Casimir bounds for a Heisenberg magnet in a field on an infinite chain of linked triangles

Site i has spin sᵢ and spin vector Sᵢ (ħ = 1). H is the sum of h over all shifts of the site numbers by multiples of 3. Enclose the ground-state energy per cell, e₀, for
  (a) h = S₁·S₂ + S₁·S₃ + 2S₂·S₃ + S₃·S₄ − (1/2)(S₁ᶻ + S₂ᶻ + S₃ᶻ), with all spins 1/2
  (b) h = S₁·S₂ + 2S₁·S₃ + 2S₂·S₃ + S₃·S₄ − 3(S₁ᶻ + S₂ᶻ + S₃ᶻ), with all spins 1/2

Bounds are rounded outwards (lower ones down, upper ones up). Percentages come from the rounded numbers as printed.

(a) Giving each term its own lowest eigenvalue, e₀ ≥ −9/2. Larger blocks can do better, and the addition of angular momenta solves some of them. Translates of a term count as the same term.

If the spins of two groups of sites add up to p ≥ q, the scalar product of their spin vectors is at least −q(p + 1). Two groups of sites whose spins add up to p and q have, at total spin S, a scalar product of at least [S(S+1) − p(p+1) − q(q+1)]/2. When a block's field μ equals one of its allowed values of S, S(S+1)/2 − μS is least there. Allowing single bonds to take shares of the field, write h as the sum of the left sides in
  (3/4)S₄·S₃ ≥ −(3/4)·(1/2)·(3/2) = −9/16
  (1/4)[S₄·S₃ − (S₃ + S₄)ᶻ] ≥ (1/4)[(2 − 2·(3/4))/2 − 1] = −3/16
  (3/4)S₁·S₂ ≥ −9/16
  (1/4)[S₁·S₂ − (S₁ + S₂)ᶻ] ≥ −3/16
  S₁·S₃ ≥ −(1/2)·(3/2) = −3/4
  (7/4)S₂·S₃ ≥ −(7/4)·(1/2)·(3/2) = −21/16
  (1/4)[S₂·S₃ − (S₂ + S₃)ᶻ] ≥ −3/16
The shared terms add up: 3/4 + 1/4 = 1 for S₃·S₄, S₁·S₂; −1/4 − 1/4 = −1/2 for S₁ᶻ, S₃ᶻ, S₂ᶻ; 7/4 + 1/4 = 2 for S₂·S₃. So e₀ ≥ −15/4 = −3.75.

Allowing stars (a site with some of its neighbours), write h as the sum of the left sides in
  (1/26)[S₄·S₃ − (S₃ + S₄)ᶻ] ≥ (1/26)[(2 − 2·(3/4))/2 − 1] = −3/104
  (5/26)[S₁·S₂ − (S₁ + S₂)ᶻ] ≥ (5/26)[(2 − 2·(3/4))/2 − 1] = −15/104
  (1/26)[S₁·S₃ − (S₁ + S₃)ᶻ] ≥ −3/104
  (4/13)[S₂·S₃ − (S₂ + S₃)ᶻ] ≥ (4/13)[(2 − 2·(3/4))/2 − 1] = −3/13
  (21/26)S₂·(S₁ + S₃) ≥ −(21/26)·(1/2)·2 = −21/26
  (1/13)[S₃·(S₁ + S₄) − (3/2)(S₁ + S₃ + S₄)ᶻ] ≥ (1/13)[(15/4 − 3/4 − 2)/2 − 9/4] = −7/52
  (23/26)S₃·(S₁ + S₂ + S₄) ≥ −(23/26)·(1/2)·(5/2) = −115/104
Here 1/26 + 1/13 + 23/26 = 1 for S₃·S₄, S₁·S₃; −1/26 − 5/26 − 1/26 − (1/13)·3 = −1/2 for S₁ᶻ; −1/26 − 1/26 − 4/13 − (1/13)·(3/2) = −1/2 for S₃ᶻ; 5/26 + 21/26 = 1 for S₁·S₂; −5/26 − 4/13 = −1/2 for S₂ᶻ; 4/13 + 21/26 + 23/26 = 2 for S₂·S₃. So e₀ ≥ −129/52 ≥ −2.4808.

Over all pairs of a group with total spin S, Σ Sᵢ·Sⱼ = [S(S+1) − Σ sᵢ(sᵢ+1)]/2. Allowing fully connected groups, write h as the sum of the left sides in
  S₃·(S₂ + S₄) ≥ −(1/2)·2 = −1
  (2/3)[S₁·S₂ + S₁·S₃ + S₂·S₃] ≥ (2/3)(3/4 − 3·(3/4))/2 = −1/2
  (1/3)[S₁·S₂ + S₁·S₃ + S₂·S₃ − (3/2)(S₁ + S₂ + S₃)ᶻ] ≥ (1/3)[(15/4 − 3·(3/4))/2 − 9/4] = −1/2
Here 1 + 2/3 + 1/3 = 2 for S₂·S₃; 2/3 + 1/3 = 1 for S₁·S₂, S₁·S₃; −(1/3)·(3/2) = −1/2 for S₁ᶻ, S₂ᶻ, S₃ᶻ. So e₀ ≥ −2.

For an upper bound, take the state, repeated every three sites, with
  the singlet S₂·S₃ = −3/4
  S₁ᶻ = 1/2
A bond between separate factors of the state gives ⟨Sᵢᶻ⟩⟨Sⱼᶻ⟩. This gives ⟨h⟩ = 2·(−3/4) − (1/2)·(1/2) = −7/4 = −1.75.

Hence −2 ≤ e₀ ≤ −1.75, a gap of 14% of the trial energy's depth below the spectrum's mean (at 0). A ring of 12 sites gives −1.855 (uncertified).

(b) Term by term, e₀ ≥ −9.

Allowing single bonds to take shares of the field, write h as the sum of the left sides in
  −S₂ᶻ ≥ −1/2
  S₄·S₃ − (S₃ + S₄)ᶻ ≥ (2 − 2·(3/4))/2 − 1 = −3/4
  S₁·S₂ − (S₁ + S₂)ᶻ ≥ −3/4
  S₁·S₃ ≥ −3/4
  S₁·S₃ − (S₁ + S₃)ᶻ ≥ −3/4
  S₂·S₃ ≥ −3/4
  S₂·S₃ − (S₂ + S₃)ᶻ ≥ −3/4
Here −1 − 1 − 1 = −3 for S₂ᶻ, S₁ᶻ, S₃ᶻ; 1 + 1 = 2 for S₁·S₃, S₂·S₃. So e₀ ≥ −5.

Allowing stars, write h as the sum of the left sides in
  S₁·S₂ − (S₁ + S₂)ᶻ ≥ −3/4
  S₁·S₃ − (S₁ + S₃)ᶻ ≥ −3/4
  S₂·S₃ − (S₂ + S₃)ᶻ ≥ −3/4
  (1/3)S₄·(S₃ + S₆) ≥ −(1/3)·(1/2)·2 = −1/3
  (1/3)[S₃·(S₁ + S₂) − (3/2)(S₁ + S₂ + S₃)ᶻ] ≥ (1/3)[(15/4 − 3/4 − 2)/2 − 9/4] = −7/12
  (1/3)[S₃·(S₂ + S₄) − (3/2)(S₂ + S₃ + S₄)ᶻ] ≥ −7/12
  (1/3)S₃·(S₁ + S₂ + S₄) ≥ −(1/3)·(1/2)·(5/2) = −5/12
Here −1 − 1 − (1/3)·(3/2) − (1/3)·(3/2) = −3 for S₁ᶻ, S₂ᶻ, S₃ᶻ; 1 + 1/3 + 1/3 + 1/3 = 2 for S₁·S₃, S₂·S₃; 1/3 + 1/3 + 1/3 = 1 for S₃·S₄. So e₀ ≥ −25/6 ≥ −4.1667.

Allowing fully connected groups, write h as the sum of the left sides in
  (1/2)S₄·(S₃ + S₆) ≥ −(1/2)·(1/2)·2 = −1/2
  (1/2)[S₃·(S₁ + S₂) − (3/2)(S₁ + S₂ + S₃)ᶻ] ≥ (1/2)[(15/4 − 3/4 − 2)/2 − 9/4] = −7/8
  (1/2)[S₃·(S₂ + S₄) − (3/2)(S₂ + S₃ + S₄)ᶻ] ≥ −7/8
  S₁·S₂ + S₁·S₃ + S₂·S₃ − (3/2)(S₁ + S₂ + S₃)ᶻ ≥ (15/4 − 3·(3/4))/2 − 9/4 = −3/2
Here 1/2 + 1/2 = 1 for S₃·S₄; 1/2 + 1/2 + 1 = 2 for S₁·S₃, S₂·S₃; −(1/2)·(3/2) − (1/2)·(3/2) − 1·(3/2) = −3 for S₃ᶻ, S₁ᶻ, S₂ᶻ. So e₀ ≥ −15/4 = −3.75.

For an upper bound, take the state, repeated every three sites, with
  S₁ + S₂ (spin 1) and S₃ coupled to spin 1/2 up, with scalar product −1 and ⟨S₁ᶻ⟩ = ⟨S₂ᶻ⟩ = 1/3, ⟨S₃ᶻ⟩ = −1/6
In a group of sites at its largest spin p, Sᵢ acts as sᵢ/p times the group's spin, and an inner bond gives sᵢsⱼ. The moments follow from a rule: if spins p and q are coupled to total spin S with Sᶻ = S, the first has the mean z component [S(S+1) + p(p+1) − q(q+1)]/(2S + 2). This gives ⟨h⟩ = 1/4 + 2·(−1/2) + 2·(−1/2) + (−1/6)·(1/3) − 3·(1/2) = −119/36 ≤ −3.3055.

Hence −3.75 ≤ e₀ ≤ −3.3055, a gap of 13% of the trial energy's depth below the spectrum's mean (at 0). A ring of 12 sites gives −3.427.